Conditions for an energy difference from 2-RDM bounds: 6 electrons in 7 orbitals of the molecule [SiH3]C1=BC2CC12

The molecule C₄H₇BSi (SMILES [SiH3]C1=BC2CC12, with its heavy atoms numbered from the left). Bond lengths in Å: C2–B 1.40; C2–C6 1.56; C4–C6 1.55. We keep 6 electrons in 7 localized RHF/6-31G orbitals, and freeze the other 44. Filled in the mean field: 1 = σ(C2–C6), 2 = σ(C4–C6), 3 = π(C2–B). Empty: 4 = π*(C2–B), 5 = p(B), 6 = σ*(C4–C6), 7 = σ*(C2–C6).

H = Σ h_pq E_pq + ½ Σ (pq|rs)(E_pq E_rs − δ_qr E_ps), where E_pq = a_p†a_q + b_p†b_q, and a and b annihilate up and down electrons. Our bounds are for this finite model, defined by these rounded integrals, with h_pq = h_qp, (pq|rs) = (qp|rs) = (rs|pq) and all others zero. Repulsion integrals under 15 were replaced by their mean field. All energies are in millihartree.
h11 = −2897, h22 = −2622, h33 = −2072, h44 = −1739, h55 = −1669, h66 = −1801, h77 = −2037, h12 = −208, h13 = 4, h14 = 18, h15 = 77, h16 = 53, h17 = 30, h23 = −18, h25 = 21, h26 = 208, h27 = 32, h34 = −169, h46 = 8, h47 = −22, h56 = −87, h57 = −61, h67 = −7
(11|11) = 639, (11|22) = 388, (11|33) = 394, (11|44) = 362, (11|55) = 349, (11|66) = 400, (11|77) = 603, (22|22) = 596, (22|33) = 272, (22|44) = 291, (22|55) = 354, (22|66) = 565, (22|77) = 386, (33|33) = 427, (33|44) = 406, (33|55) = 343, (33|66) = 262, (33|77) = 403, (44|44) = 442, (44|55) = 400, (44|66) = 275, (44|77) = 368, (55|55) = 485, (55|66) = 328, (55|77) = 333, (66|66) = 584, (66|77) = 403, (77|77) = 620
(12|12) = 19, (13|13) = 23, (15|15) = 33, (16|16) = 20, (17|17) = 146, (25|25) = 38, (26|26) = 142, (34|34) = 111, (37|37) = 16, (45|45) = 18, (56|56) = 17, (57|57) = 15, (67|67) = 20
(11|12) = 16, (11|14) = −18, (11|15) = −77, (11|26) = −92, (11|27) = −16, (11|34) = 76, (11|56) = 27, (22|12) = 17, (22|16) = −26, (22|17) = −79, (22|25) = −68, (22|34) = −18, (22|57) = 22, (22|67) = 17, (33|12) = 17, (33|17) = 72, (33|25) = 23, (33|26) = −20, (33|34) = 53, (33|57) = −17, (44|12) = 21, (44|17) = 58, (44|25) = 36, (44|57) = −15, (55|12) = 33, (55|15) = 33, (55|16) = −16, (55|25) = 43, (55|34) = −62, (55|67) = 15, (66|15) = −23, (66|16) = −19, (66|17) = −93, (66|25) = −75, (66|57) = 26, (77|14) = −17, (77|15) = −76, (77|25) = −20, (77|26) = −98, (77|34) = 95, (77|56) = 28
(12|16) = −16, (12|67) = 16, (13|37) = 15, (15|25) = 17, (15|26) = 27, (15|34) = −35, (16|67) = −18, (17|25) = 27, (17|26) = 42, (17|34) = 47, (17|56) = −16, (17|57) = −42, (25|34) = −15, (26|34) = −21, (26|56) = −46, (26|57) = −16, (27|67) = −16

Let Δ be the energy of the lowest triplet with 6 electrons less that of the lowest singlet with 6, which is a spin gap within these orbitals. The difference of two lower bounds only estimates Δ. A rigorous window takes each lower bound against the other state's upper bound, so its width is the sum of the two gaps. Which conditions narrow it? The variational 2-RDM (two-electron reduced density matrix) lower bound, or bootstrap, is a semidefinite program. Its unknowns are the one- and two-body moments (expectation values), and it minimizes ⟨H⟩ under conditions that the true state meets. The moments that it finds, the minimizer, need not be those of any state. They can be taken real, and averaged over spin rotations. For an open shell, averaging over rotations makes the program smaller but the bound weaker. We start with the sum rules ⟨N⟩ = 6, ⟨E_pq N⟩ = 6⟨E_pq⟩ and ⟨S²⟩ = 0 for the singlet, or ⟨N⟩ = 6, ⟨E_pq N⟩ = 6⟨E_pq⟩ and ⟨S²⟩ = 2 for the triplet, and with ⟨O†O⟩ ≥ 0 for every O that removes two electrons (the P condition), adds two (Q) or moves one (G). At each step we try further conditions, going on to larger ones, up to a limit, if none gains much. We shortlist them by their results, and from that list keep for both states the cheapest that narrows the window at least half as much as the best. Where a cost differs between the states we give the larger.

For orbital 1, say, α1 = a1†a1, β1 = b1†b1, α1′ = 1 − α1, n1 = E11, m1 = 2 − n1, q1 = n1 − 1, S1 is its spin, and s1 and d1 project on single and double occupation. Numbers are computed in floating point unless they are called proved. Proved bounds are rounded outwards. Unproved energies and gains can be off by 1 in their last digit, as we round them so that they add up. Working uses the printed numbers, an expectation value given without working uses the unrounded moments, and a 0 may be a small number rounded.

The upper bounds come from trial states. Their main configurations are given as the number of electrons in each orbital, with their weights rounded down.
With 6 electrons, the lowest singlet eigenvector is at −9445.796, with 2220000 95.4%, 2202000 2.1%, 2020020 0.67%, 0220002 0.56%, 1211001 0.27%, 1120011 0.16%.
With 6 electrons, the lowest triplet eigenvector is at −9226.251, with 2211000 97.1%, 2011020 0.71%, 0211002 0.62%, 2210001 0.53%, 2121000 0.17%, 1111011 0.15%.
They put Δ at 219.545.

Step 1. P, Q and G leave gaps of 4.958 and 19.414. So the difference of the two lower bounds has an error of −14.456, and the window on Δ has width 24.372.

We look at the singlet. We show a few of the moments, rounded, in units of 10⁻⁴. We mostly pick ones that differ a lot from the trial state's, or that a test below depends on.
moment | meaning | trial state | minimizer
m2m3 | holes in σ(C4–C6) times holes in π(C2–B) | 22 | 230
m2n4 | holes in σ(C4–C6) times electrons in π*(C2–B) | 22 | 151
m2n6 | holes in σ(C4–C6) times electrons in σ*(C4–C6) | 318 | 369
m3n7 | holes in π(C2–B) times electrons in σ*(C2–C6) | 43 | 232
n5n7 | electrons in p(B) times electrons in σ*(C2–C6) | 9 | 121
E71² | a pair from σ(C2–C6) to σ*(C2–C6) | −1519 | −1596
E51E43 | electrons from σ(C2–C6) to p(B) and from π(C2–B) to π*(C2–B) | 799 | 1024
Against the trial state, the minimizer changes the terms of H that move no electrons by +6.88. Among the others, it saves most on moving two electrons from σ(C2–C6) and π(C2–B) to π*(C2–B) and p(B) (−1.57), then a pair from σ(C2–C6) to σ*(C2–C6) (−1.12), then a pair from σ(C4–C6) to σ*(C4–C6) (−1.06).
With K = n4 + n5 + n6 + n7 electrons excited, ⟨K(K − 1)⟩/⟨K⟩ would be 1 for double excitations alone. It is 1.05 in the trial state and 1.79 in the minimizer, whose excitations come in larger bunches.

To find the numbered tests, we scan thousands of simple inequalities at the minimizer, and pick a few that it breaks, favouring short ones with a large estimated gain.

(1) X = β3′ + α6 − α2′ takes integer values, so X(X − 1) ≥ 0.
⟨½X(X − 1)⟩ = ⟨α2′ − α2′β3′ − α2′α6 + β3′α6⟩ = 114 − 53 − 100 + 24 = −15, which is impossible. The trial state gives 9.7.

We look at the triplet. The unit is now 10⁻³.
moment | meaning | trial state | minimizer
q4 | excess electrons in π*(C2–B) | −7 | −174
s4 | π*(C2–B) singly occupied | 993 | 820
m2n6 | holes in σ(C4–C6) times electrons in σ*(C4–C6) | 33 | 87
S2·S4 | spin correlation of σ(C4–C6) and π*(C2–B) | 0 | 15
E62² | a pair from σ(C4–C6) to σ*(C4–C6) | −169 | −256
Against the trial state, the minimizer changes the terms of H that move no electrons by +32.35. Among the others, it saves most on moving a pair from σ(C4–C6) to σ*(C4–C6) (−12.33), then a pair from σ(C2–C6) to σ*(C2–C6) (−11.59), then a pair from π(C2–B) to π*(C2–B) (−4.62).

(2) The spin of π*(C2–B) can couple to σ(C4–C6) only while that holds one electron, and S2·S4 is −¾ in a singlet and ¼ in a triplet. So S2·S4 ≤ ¼ s2.
⟨¼ s2 − S2·S4⟩ = ¼(23) − 15 = −9.25, which is impossible. The trial state gives 1.3.

Erdahl's T2 condition is ⟨O†O + OO†⟩ ≥ 0 for any sum O of products of a creator followed by two annihilators. The three-body terms cancel.
(3) This tests the spins and occupations of σ(C4–C6), π(C2–B) and σ*(C4–C6) with the T2 operators u = a3†a2a6, v = b3†a2b6 and w = b3†b2a6, writing (u,v) for ⟨u†v + vu†⟩.
(u,u) = ⟨α2α3′α6 + α2′α3α6′⟩ = ⟨α6 + α2′α3 − α2′α6 − α3α6⟩ = 27 + 10 − 22 − 18 = −3, which is already impossible
(v,v) = ⟨α2β3′β6 + α2′β3β6′⟩ = ⟨β6 + α2′β3 − α2′β6 − β3β6⟩ = 27 + 18 − 21 − 18 = 6
(w,w) = ⟨β2β3′α6 + β2′β3α6′⟩ = ⟨α6 + β2′β3 − β2′α6 − β3α6⟩ = 27 + 10 − 21 − 9 = 7
(u,v) = ⟨a3†b6†b3a6⟩ = −9
(u,w) = ⟨a2†b3†b2a3⟩ = −9
(v,w) = ⟨−a2†b6†b2a6⟩ = −1
For O = 2u + v + w, (O,O) = 4(−3) + 6 + 7 + 4(−9) + 4(−9) + 2(−1) = −73, which is impossible. The trial state gives 9.5.

T1 is like T2, but for products of three annihilators. T2′ extends T2 by letting each of its two squares add its own single annihilators, on any of the same orbitals, to O. Braces limit O to some orbitals. Three sets in braces give the orbitals for each of O's three factors. Doublet or quartet limits O to that spin. We can ask that a few orbitals have a positive reduced density matrix, with only the electron numbers and spins that the other orbitals can complete. Its higher moments are new unknowns, shared with any other condition on those orbitals.
A condition's cost is its number of Lagrange multipliers: one for an equation or inequality, and r(r + 1)/2 for each spin block with r rows, which makes 3724 for P, Q and G. Its gain is the rise in the bound when we add it and solve again.
To search for good orbitals for a type of condition, we estimate the gains of many choices for one state, solve with up to three of the most promising, and list the best for that state. Other candidates may just take the orbitals of a numbered test. In all we solve with 19 conditions, and list 10.
condition | cost | singlet's gain | triplet's gain | error | width
(3) alone | 1 | 0.003 | 1.613 | −12.846 | 22.756
(2) alone | 1 | 0.000 | 1.285 | −13.171 | 23.087
T2 on {3}†{2}{6} | 4 | 0.067 | 1.622 | −12.901 | 22.683
quartet T2 on {1,2,7} | 45 | 0.102 | 0.017 | −14.541 | 24.253
(1) for every choice of orbitals | 105 | 0.061 | 0.000 | −14.517 | 24.311
density matrix of {2,3,6} | 105 | 0.099 | 3.784 | −10.771 | 20.489
T2 on {3,4}†{1,2}{6,7} | 172 | 0.129 | 4.945 | −9.640 | 19.298
T2′ on {1,4,7}†{1}{4,7} | 192 | 0.121 | 0.933 | −13.644 | 23.318
T1 on {1,3,4,7} | 220 | 0.257 | 3.804 | −10.909 | 20.311
doublet T2 on {3,4}†{1,6,7}{2,4,7} | 595 | 0.096 | 6.453 | −8.099 | 17.823
We keep the density matrix of {2,3,6}, and the gaps become 4.859 and 15.630.

Step 2. The triplet has the larger gap.
moment | meaning | trial state | minimizer
q4 | excess electrons in π*(C2–B) | −7 | −137
s4 | π*(C2–B) singly occupied | 993 | 857
S3·S7 | spin correlation of π(C2–B) and σ*(C2–C6) | 1 | 10
S4·S6 | spin correlation of π*(C2–B) and σ*(C4–C6) | 0 | 10
E71² | a pair from σ(C2–C6) to σ*(C2–C6) | −158 | −235

The negative eigenvalues of the whole T1 matrix, over spin orbitals, add up to −205 in those units, with most weight on products of the orbitals 137 (10%), 147 (9%), 246 (8%) and 167 (6%). Those of T2 add up to −709, led by 3†17 (3%), 2†17 (3%), 4†17 (3%) and 4†26 (3%).

(4) W = S1·S7 − 3 S3·S7 vanishes unless σ*(C2–C6) has an unpaired electron. If only orbital 1 has one too, W ≥ −¾, and if only 3 has, W ≥ −¾. If both have, W is −½ in the quartet and ½ ± ½√13 in the doublets. So, rounding down, W ≥ −(11/8) s7.
⟨(11/8) s7 + S1·S7 − 3 S3·S7⟩ = (11/8)(19) + (−2) − 3(10) ≈ −5.9, which is impossible. The trial state gives 6.3. Mixing in 5.9/12.2 ≈ 48% of the trial state would repair it, so alone it can close at most that much of the gap.

(5) The spin of π*(C2–B) can couple to σ*(C4–C6) only while that holds one electron. So S4·S6 ≤ ¼ s6.
⟨¼ s6 − S4·S6⟩ = ¼(16) − 10 = −6, which is impossible. The trial state gives 1.1. So alone it can close at most 6/7.1 ≈ 85% of the gap.

We solve with 17 conditions, and list 8.
condition | cost | singlet's gain | triplet's gain | error | width
(5) alone | 1 | 0.000 | 0.817 | −9.954 | 19.672
(4) alone | 1 | 0.000 | 0.093 | −10.678 | 20.396
density matrix of {4,6} | 15 | 0.000 | 0.890 | −9.881 | 19.599
quartet T1 on {1,2,3,5,6,7} | 210 | 0.766 | 0.001 | −11.536 | 19.722
T1 on {1,3,4,7} | 220 | 0.188 | 3.564 | −7.395 | 16.737
T2′ on {3,4}†{1,6}{1,2,7} | 650 | 0.056 | 3.621 | −7.206 | 16.812
T2′ on {3,4,5,7}†{7}{1,3,4} | 673 | 0.575 | 1.706 | −9.640 | 18.208
T2 on {1,3,4}†{1,2}{1,6,7} | 681 | 0.085 | 3.994 | −6.862 | 16.410
We keep T1 on {1,3,4,7}, and the gaps become 4.671 and 12.066.

Step 3. The triplet has the larger gap. The unit is now 10⁻⁴.
moment | meaning | trial state | minimizer
q4 | excess electrons in π*(C2–B) | −66 | −1278
s4 | π*(C2–B) singly occupied | 9934 | 8671
m2n6 | holes in σ(C4–C6) times electrons in σ*(C4–C6) | 326 | 666
S1·S6 | spin correlation of σ(C2–C6) and σ*(C4–C6) | 1 | 64
E62² | a pair from σ(C4–C6) to σ*(C4–C6) | −1687 | −2172

(6) The spin of σ(C2–C6) can couple to σ*(C4–C6) only while that holds one electron. So S1·S6 ≤ ¼ s6.
⟨¼ s6 − S1·S6⟩ = ¼(164) − 64 = −23, which is impossible. The trial state gives 9.2.

(7) This tests the spins and occupations of σ(C4–C6), π*(C2–B) and σ*(C4–C6) with the T2 operators u = a4†a2a6, v = b4†a2b6 and w = b4†b2a6.
(u,u) = ⟨α2α4′α6 + α2′α4α6′⟩ = ⟨α6 + α2′α4 − α2′α6 − α4α6⟩ = 211 + 74 − 169 − 125 = −9, which is already impossible
(v,v) = ⟨α2β4′β6 + α2′β4β6′⟩ = ⟨β6 + α2′β4 − α2′β6 − β4β6⟩ = 211 + 144 − 164 − 125 = 66
(w,w) = ⟨β2β4′α6 + β2′β4α6′⟩ = ⟨α6 + β2′β4 − β2′α6 − β4α6⟩ = 211 + 74 − 164 − 64 = 57
(u,v) = ⟨a4†b6†b4a6⟩ = −61
(u,w) = ⟨a2†b4†b2a4⟩ = −69
(v,w) = ⟨−a2†b6†b2a6⟩ = −4
For O = 2u + v + w, (O,O) = 4(−9) + 66 + 57 + 4(−61) + 4(−69) + 2(−4) = −441, which is impossible. The trial state gives 69.

We solve with 24 conditions, and list 11.
condition | cost | singlet's gain | triplet's gain | error | width
density matrix of {1,6} | 15 | 0.000 | 0.180 | −7.215 | 16.557
T2′ on {1,4}†{6}{1,2} | 146 | 0.013 | 1.043 | −6.365 | 15.681
quartet T1 on {1,2,3,4,5,6} | 210 | 0.309 | 0.000 | −7.704 | 16.428
T1 on {1,2,5,6} | 220 | 0.721 | 1.533 | −6.583 | 14.483
density matrices of {1,2,6}, {1,2,7}, {2,4,6} and {4,5,6} | 420 | 0.543 | 4.957 | −2.981 | 11.237
T2 on {2,4,6} | 423 | 0.000 | 0.798 | −6.597 | 15.939
doublet T2 on {1,2}†{1,2}{2,5,6,7} | 465 | 0.146 | 1.507 | −6.034 | 15.084
quartet T1 | 630 | 1.220 | 0.000 | −8.615 | 15.517
doublet T2 on {1,2,6,7}†{5}{1,2,5,6,7} | 666 | 0.485 | 0.763 | −7.117 | 15.489
T1 on {1,2,5,6,7} | 875 | 2.146 | 4.240 | −5.301 | 10.351
T2 on {1,2,4,5,7}†{2,6}{1,2,6} | 940 | 0.159 | 2.139 | −5.415 | 14.439
We keep the density matrices of {1,2,6}, {1,2,7}, {2,4,6} and {4,5,6}, and the gaps become 4.128 and 7.109.

Step 4. The triplet has the larger gap.
moment | meaning | trial state | minimizer
q3 | excess electrons in π(C2–B) | 22 | 492
q4 | excess electrons in π*(C2–B) | −66 | −739
s4 | π*(C2–B) singly occupied | 9934 | 9241
m1q3 | holes in σ(C2–C6) times excess electrons in π(C2–B) | 5 | −50
E71² | a pair from σ(C2–C6) to σ*(C2–C6) | −1578 | −1791

(8) An orbital that is empty or doubly occupied acts as a spin ½ (Anderson's pseudospin), which adding a pair flips. W = ¼[(n1 − 1)(n3 − 1) − (E13² + E31²)] is a product of the pseudospins of σ(C2–C6) and π(C2–B). It is ¼ or −¾ if neither is singly occupied, and otherwise 0. So W ≤ ¼(1 − s3).
⟨¼(1 − s3) − W⟩ = ⟨¼ − ¼ q3 − ¼ s3 + ¼ m1q3 + ½ E31²⟩ = 2500 − ¼(492) − ¼(9471) + ¼(−50) + ½(−12) = −9.25, which is impossible. The trial state gives 1.5.

(9) This tests the amplitude for moving an electron from σ(C2–C6) to σ(C4–C6) with the T2 operators u = b1†a3b3 and v = b2†a3b3.
(u,u) = ⟨β1′α3β3 + β1α3′β3′⟩ = ⟨1 − β1′ − α3 − β3 + β1′α3 + β1′β3 + α3β3⟩ = 10000 − 170 − 5246 − 5246 + 78 + 67 + 510 = −7, which is already impossible
(v,v) = ⟨β2′α3β3 + β2α3′β3′⟩ = ⟨1 − β2′ − α3 − β3 + β2′α3 + β2′β3 + α3β3⟩ = 10000 − 174 − 5246 − 5246 + 96 + 83 + 510 = 23
(u,v) = ⟨b2†b1 − b2†b1α3 − b2†b1β3⟩ = 56 − 64 − 49 = −57
For O = 3u + 2v, (O,O) = 9(−7) + 4(23) + 12(−57) = −655, which is impossible. The trial state gives 12.1.

We solve with 25 conditions, and list 11.
condition | cost | singlet's gain | triplet's gain | error | width
density matrix of {1,3} | 15 | 0.000 | 0.032 | −2.949 | 11.205
density matrix of {1,2,3} | 105 | 0.067 | 1.538 | −1.510 | 9.632
(9) for every choice of orbitals | 210 | 0.000 | 0.047 | −2.934 | 11.190
T2′ on {3,4}†{1,7}{1,4,7} | 321 | 0.000 | 0.691 | −2.290 | 10.546
T2 on {3,4,6}†{1,7}{1,4,7} | 345 | 0.004 | 0.742 | −2.243 | 10.491
T1 on {1,2,5,6,7} | 875 | 1.669 | 1.609 | −3.041 | 7.959
T2′ on {1,2,6,7}†{1,5}{2,5,7} | 1695 | 0.998 | 0.336 | −3.643 | 9.903
doublet T2 on {2,3,4,5,7}†{1,7}{1,4,5,7} | 1830 | 0.409 | 1.474 | −1.916 | 9.354
T1 on {1,2,4,5,6,7} | 2695 | 1.789 | 2.679 | −2.091 | 6.769
T2′ on {1,3,4,7} | 2928 | 0.435 | 1.120 | −2.296 | 9.682
T2 on {1,2,3,5,7}†{1,3}{1,3,4,5,7} | 3870 | 0.519 | 0.669 | −2.831 | 10.049
We keep T1 on {1,2,5,6,7}, and the gaps become 2.459 and 5.500.

Step 5. The triplet has the larger gap.
moment | meaning | trial state | minimizer
d7 | σ*(C2–C6) doubly occupied | 65 | 76
q4 | excess electrons in π*(C2–B) | −66 | −819
s4 | π*(C2–B) singly occupied | 9934 | 9155
S3·S7 | spin correlation of π(C2–B) and σ*(C2–C6) | 13 | 49
E21 | an electron from σ(C2–C6) to σ(C4–C6) | 35 | 111

(10) The spin of π(C2–B) can couple to σ*(C2–C6) only while that holds one electron. So S3·S7 ≤ ¼ s7.
⟨¼ s7 − S3·S7⟩ = ¼(160) − 49 = −9, which is impossible. The trial state gives 8.4. So alone it can close at most 9/17.4 ≈ 52% of the gap.

We solve with 15 conditions, and list 10.
condition | cost | singlet's gain | triplet's gain | error | width
(10) alone | 1 | 0.000 | 0.025 | −3.016 | 7.934
quartet T1 | 630 | 0.336 | 0.000 | −3.377 | 7.623
T2′ on {3,4,5,7}†{1,5,7}{1,5,7} | 1159 | 0.099 | 0.621 | −2.519 | 7.239
doublet T2 on {3,4,5,7}†{1,7}{1,4,5,7} | 1176 | 0.165 | 0.942 | −2.264 | 6.852
T2 on {1,2,3,4,7}†{1,3,7}{1,3,4,7} | 3315 | 0.361 | 0.842 | −2.560 | 6.756
quartet T2 on {1,2,3,4,5,7} | 4095 | 1.026 | 0.000 | −4.067 | 6.933
all of T1 | 6958 | 0.927 | 2.274 | −1.694 | 4.758
T2 on {3,4,5,6,7}†{1,2,7}{1,3,5,6,7} | 10345 | 0.503 | 0.965 | −2.579 | 6.491
T2′ on {1,3,4,5,7} | 10455 | 0.919 | 1.262 | −2.698 | 5.778
T2′ on {1,2,3,4,6,7}†{3,5,7}{1,3,5,6,7} | 11355 | 0.814 | 0.898 | −2.957 | 6.247
We keep all of T1, and the gaps become 1.532 and 3.226.

In one more step we find no promising test that differs much from the earlier ones. We solve with 7 conditions, but the one that we would keep narrows the window by only 11%. We stop without it.

For comparison, P, Q and G would leave 1.572 and 3.838 with all of T1 at a cost of 6958, or 0.148 and 2.214 with all of T2′ at a cost of 74781.

For the member of the multiplet with Sz = S, which S₊ annihilates, instead of the average over rotations, P, Q and G alone would cost 10675 and leave an energy gap of 2.779 for the triplet.

For the conditions that we kept, the Lagrange multipliers write H as a constant plus terms with nonnegative expectation values (a sum-of-squares certificate, too long to print). Rounding them and the trial states, checking in exact arithmetic and rounding the result outwards proves −9447.328 ≤ E(singlet) ≤ −9445.796 and −9229.478 ≤ E(triplet) ≤ −9226.250.
So 216.318 ≤ Δ ≤ 221.078.